Effective mass along ∇x from the ground state's density, in a tetragonal lattice with space group P4₁2₁2

In the infinite continuum, H = −∇² + (∇²√ρ)/√ρ has ground state √ρ, where

ρ = 1 − 0.2 C₁ − 0.4 C₂
C₁ = sin x cos z + sin x sin z + sin y cos z − sin y sin z
C₂ = cos x cos 2z + cos y cos 2z

The coordinates are the phases of the reciprocal basis vectors, in which ∇² = ∂x² + ∂y² + 0.75∂z². For small k along ∇x the lowest band is φ|k|². Bound φ = m/m*, which is also a mean-field condensate's superfluid fraction at this density.

Bounds and percentage ranges are rounded outwards (lower limits down, upper ones up). Percentages come from the printed numbers.

For periodic u, the state √ρ exp(iκ(x + u)) has energy κ²J, where J = ⟨ρ|∇(x + u)|²⟩ is a mean over the cell. The best u is exact to order κ², so φ = min J. Subdividing the cell proves 0.1 ≤ ρ ≤ 1.9, so φ ≥ 0.1. By Cauchy–Schwarz, any conserved current also gives a lower bound. A uniform one gives φ ≥ 1/⟨1/ρ⟩ ≥ 0.83, and straight streamlines (Leggett) the mean of each line's harmonic mean, φ ≥ 0.92. At fixed x, ρ averages to 1, so no u(x) improves on φ ≤ 1.

Any u has a residual r = ∇·ρ∇(x + u), and correcting it would lower J by exactly ⟨r (−∇·ρ∇)⁻¹ r⟩. Replacing ρ there by its extremes puts the minimum between J − R/0.1 and J − R/1.9, where R = ⟨r (−∇²)⁻¹ r⟩. These 16 waves are needed, with −∇²f = tf:

wave | t | mean square
f₁ = cos x cos z + cos x sin z | 1.75 | 1/2
f₂ = sin x cos 2z | 4 | 1/4
f₃ = cos z − sin z | 0.75 | 1
f₄ = sin x cos y | 2 | 1/4
f₅ = cos(x + y) cos z − cos(x − y) sin z | 2.75 | 1/2
f₆ = cos(x + y) sin z − cos(x − y) cos z | 2.75 | 1/2
f₇ = sin 2x | 4 | 1/2
f₈ = cos 2x cos z − cos 2x sin z | 4.75 | 1/2
f₉ = cos x sin y cos 2z | 5 | 1/8
f₁₀ = cos 3z + sin 3z | 6.75 | 1
f₁₁ = sin 2x sin 2z | 7 | 1/4
f₁₂ = cos(x + y) cos 3z + cos(x − y) sin 3z | 8.75 | 1/2
f₁₃ = cos(x + y) sin 3z + cos(x − y) cos 3z | 8.75 | 1/2
f₁₄ = cos 2x cos 3z + cos 2x sin 3z | 10.75 | 1/2
f₁₅ = sin x cos y cos 4z | 14 | 1/8
f₁₆ = sin 2x cos 4z | 16 | 1/4

∇x·∇C₁ = f₁ and ∇x·∇C₂ = −f₂. So u = 0 has r = −0.2 f₁ + 0.4 f₂ and R = 0.2²×(1/2)/1.75 + 0.4²×(1/4)/4 ≈ 0.02143, giving 0.785 ≤ φ ≤ 0.989, which gains nothing from below. Next vary u in f₁ and f₂.

−∇·(C₁∇f₁) = f₇ + (5/2) f₉ + (7/4) f₁₁
−∇·(C₂∇f₁) = −(3/16) f₃ + (1/16) f₅ − (1/16) f₆ + (5/16) f₈ + (9/16) f₁₀ + (13/16) f₁₂ + (13/16) f₁₃ + (17/16) f₁₄
−∇·(C₁∇f₂) = (3/8) f₃ − (5/8) f₅ − (5/8) f₆ − (7/8) f₈ + (9/8) f₁₀ − (11/8) f₁₂ + (11/8) f₁₃ − (13/8) f₁₄
−∇·(C₂∇f₂) = (1/2) f₄ + (1/2) f₇ + (7/2) f₁₅ + 2 f₁₆

With coefficients c₁ and c₂, J = 1 + 0.2 c₁ − 0.2 c₂ + 0.875 c₁² + c₂². Near its minimum, u = −0.11 f₁ + 0.1 f₂ has J ≈ 0.9786 and
r = −0.0075 f₁ + 0.01575 f₃ + 0.02 f₄ − 0.01525 f₅ − 0.00975 f₆ − 0.002 f₇ − 0.03125 f₈ − 0.055 f₉ − 0.00225 f₁₀ − 0.0385 f₁₁ − 0.06325 f₁₂ − 0.00825 f₁₃ − 0.07925 f₁₄ + 0.14 f₁₅ + 0.08 f₁₆.
Then R ≈ 0.00149 (its largest parts being 22% from f₃, 20% from f₁₄ and 15% from f₁₂), so 0.963 ≤ φ ≤ 0.978. The best u has the symmetry of ∇x·∇ρ, and all such waves up to a cutoff give:

symmetrized waves in u | J ≤ | φ ≥ | φ ≤ | width/(1 − φ) | time
10 with t ≤ 4 | 0.979 | 0.966 | 0.978 | 51% | 0.9 ms
23 with t ≤ 7 | 0.9779 | 0.9686 | 0.9774 | 38% | 5 ms
51 with t ≤ 11.75 | 0.9772 | 0.9731 | 0.9770 | 17% | 1 ms
114 with t ≤ 20 | 0.97678 | 0.97589 | 0.97673 | 3.6% | 11 ms
256 with t ≤ 35.75 | 0.97668 | 0.97649 | 0.97667 | 0.77% | 10 ms
426 with t ≤ 50 | 0.976653 | 0.976592 | 0.976650 | 0.25% | 24 ms

So 1.023908 ≤ m*/m ≤ 1.023970. Second order in ρ − 1 gives 1 − 0.02143, which is provably too high, by 8.2% to 8.5% of 1 − φ. Along ∇z, φ lies in [0.9121, 0.9124], so that direction is heavier.

Changing the modulation gives:

ρ | second order | certified φ
1 − 0.1 C₁ − 0.2 C₂ | 0.9946 | [0.9945, 0.9946]
1 − 0.4 C₂ | 0.9900 | [0.9895, 0.9896]
1 − 0.2 C₁ | 0.9886 | [0.9883, 0.9884]